The 1sσ level of AlHe¹⁴⁺ at R = 0.2 bohr

An electron in ℝ³ has H = −½Δ − 13/r_A − 2/r_B in atomic units, with A and B fixed 0.2 apart. In ξ = (r_A+r_B)/0.2 and η = (r_B−r_A)/0.2, 1sσ has axial angular momentum m = 0, no node in ξ and no node in η. We enclose the 1sσ eigenvalue E.

Bounds are rounded outwards (lower ones down, upper ones up). Gaps and percentages come from the printed numbers, unless stated otherwise.

At R = 0 the level is the 1s state of charge 15, at −225/2. At large R, 1sσ becomes A's n = 1 parabolic state with n₁ = 0, n₂ = 0, at −169/2. The multipole series −169/2 − 2/R estimates −94.500, without proof.

With E = −50p², 2r_Ar_B(H−E) splits into
X = −∂(ξ²−1)∂ + p²(ξ²−1) − 3ξ on ξ > 1 and Y = −∂(1−η²)∂ + p²(1−η²) − 2.2η on |η| < 1.
Let α be X's lowest eigenvalue, and β Y's lowest. Both grow with p, and they cancel at the p of 1sσ. So any p and λ with α ≥ λ ≥ −β prove E ≥ −50p², and the reverse inequalities prove the reverse.

For a lower bound take p = 1.385 and λ = −0.32, and put ν = 3/2p = 300/277 and x = 2.77(ξ−1). Expand in Laguerre functions, f = e^(−x/2) Σ cₖLₖ(x). X is the diagonal 5.54(k+1/2) − ν(ν−1) − 3, plus D†D with D = x d/dx + x/2 − 23/277. D†D is a sum of squares that link neighbouring k. Dropping the squares that reach k ≥ 2 can only lower X + 0.32. It leaves a diagonal tail ≥ 11.0 and this form, exact in the proof and rounded here:
(7.311×10⁻⁵)c₀² + 5.540c₁² + (0.08303c₀ + c₁)².
Gaussian elimination, here and below on the exact form, gives the pivots 0.00697 (c₀), 5.55 (c₁). Each negative one counts an eigenvalue under λ, and with no negative pivot, α ≥ −0.32.

On series Σ (2l+1)uₗPₗ(η) of Legendre polynomials, Y − 0.32 has the form Σ [(2l+1)(l²+l−2.52)uₗ² + 2.2(l+1)(uₗ−uₗ₊₁)² + 1.918225(l+1)(l+2)(uₗ−uₗ₊₂)²/(2l+3)]. Dropping the squares that reach l ≥ 4 leaves a tail ≥ 17.48 and this symmetric 4×4 band matrix:
l | diagonal | to l+1 | to l+2 | pivot
0 | 0.9588 | −2.2 | −1.279 | 0.959
1 | 7.342 | −4.4 | −2.302 | 2.29
2 | 29.68 | −6.6 | – | 4.52
3 | 75.26 | – | – | 29.9
With no negative pivot, β ≥ 0.32 and E ≥ −50(1.385)² ≥ −96.0.

For an upper bound keep every square, but set the coefficients with k ≥ 2 or l ≥ 4 to zero, which can only raise α and β. At p = 1.37, λ = −0.35 and ν = 150/137, X + 0.35 gives
−0.01389c₀² + 5.466c₁² + (0.09489c₀ + c₁)² + (−0.9051c₁)²,
which is about −0.0049 at (c₀, c₁) = (1, 0), so α < −0.35. Y − 0.35 gives Σ [(2l+1)(l²+l−2.55)uₗ² + 2.2(l+1)(uₗ−uₗ₊₁)² + 1.8769(l+1)(l+2)(uₗ−uₗ₊₂)²/(2l+3)], which is about −2.4 at (u₀, u₁, u₂, u₃) = (35, 13, 3, 1). So β < 0.35 and E < −93.8.

Keeping N Laguerre and L Legendre terms, and tuning p, gives these bounds on E. The spreads are the distances between the two bounds on α, and on β, at the true p.
N | L | α spread | β spread | lower | upper | gap/(−E) | time
0 | 0 | – | – | −308 | none | – | 5 ms
2 | 2 | 0.0001 | 2 | −183 | −88 | 101% | 7 ms
2 | 4 | 0.0001 | 0.02 | −95.24 | −94.44 | 0.85% | 6 ms
2 | 6 | 0.0001 | 2×10⁻⁵ | −94.4707 | −94.4651 | 0.0059% | 7 ms
3 | 8 | 7×10⁻⁶ | 4×10⁻⁹ | −94.46633 | −94.46608 | 0.00026% | 6 ms
4 | 8 | 6×10⁻⁷ | 4×10⁻⁹ | −94.466162 | −94.466142 | 2.1×10⁻⁵% | 7 ms
5 | 8 | 6×10⁻⁸ | 4×10⁻⁹ | −94.4661489 | −94.4661467 | 2.3×10⁻⁶% | 7 ms
The first row, with no squares, solves 2p + 1.5/p − 2.25/p² = 5.2. With long cuts but one whole group of squares omitted, the bound is −155 without p²(1−η²) (64% too low), −141 without 2.2(1−η) (49% too low) and −94.70 without D†D (0.25% too low). The estimate −94.500 was 0.036% too low.

Uncertified, the eigenfunctions of X and Y for 1sσ have ⟨ξ⟩ = 1.373, ⟨ξ²⟩ = 2.024, ⟨η⟩ = 0.604 and ⟨η²⟩ = 0.507. So ⟨1/r_A⟩ = 10(1.373 + 0.604)/(2.024 − 0.507) = 13.0, ⟨1/r_B⟩ = 10(1.373 − 0.604)/(2.024 − 0.507) = 5.07. Their unrounded values give ⟨−½Δ⟩ = 85.1 and, by the virial theorem, dE/dR = 47.

Stretching AlHe¹⁴⁺ in 1sσ, cuts that reach a gap of 0.01% before rounding give:
R | p | N | L | E
0.1 | 0.71 | 2 | 5 | [−101.68, −101.67]
0.2 | 1.4 | 2 | 6 | [−94.471, −94.465]
0.3 | 2.0 | 2 | 7 | [−91.202, −91.198]
0.5 | 3.3 | 2 | 8 | [−88.509, −88.505]
0.8 | 5.3 | 2 | 10 | [−87.002, −87.000]
1.5 | 9.8 | 2 | 12 | [−85.840, −85.832]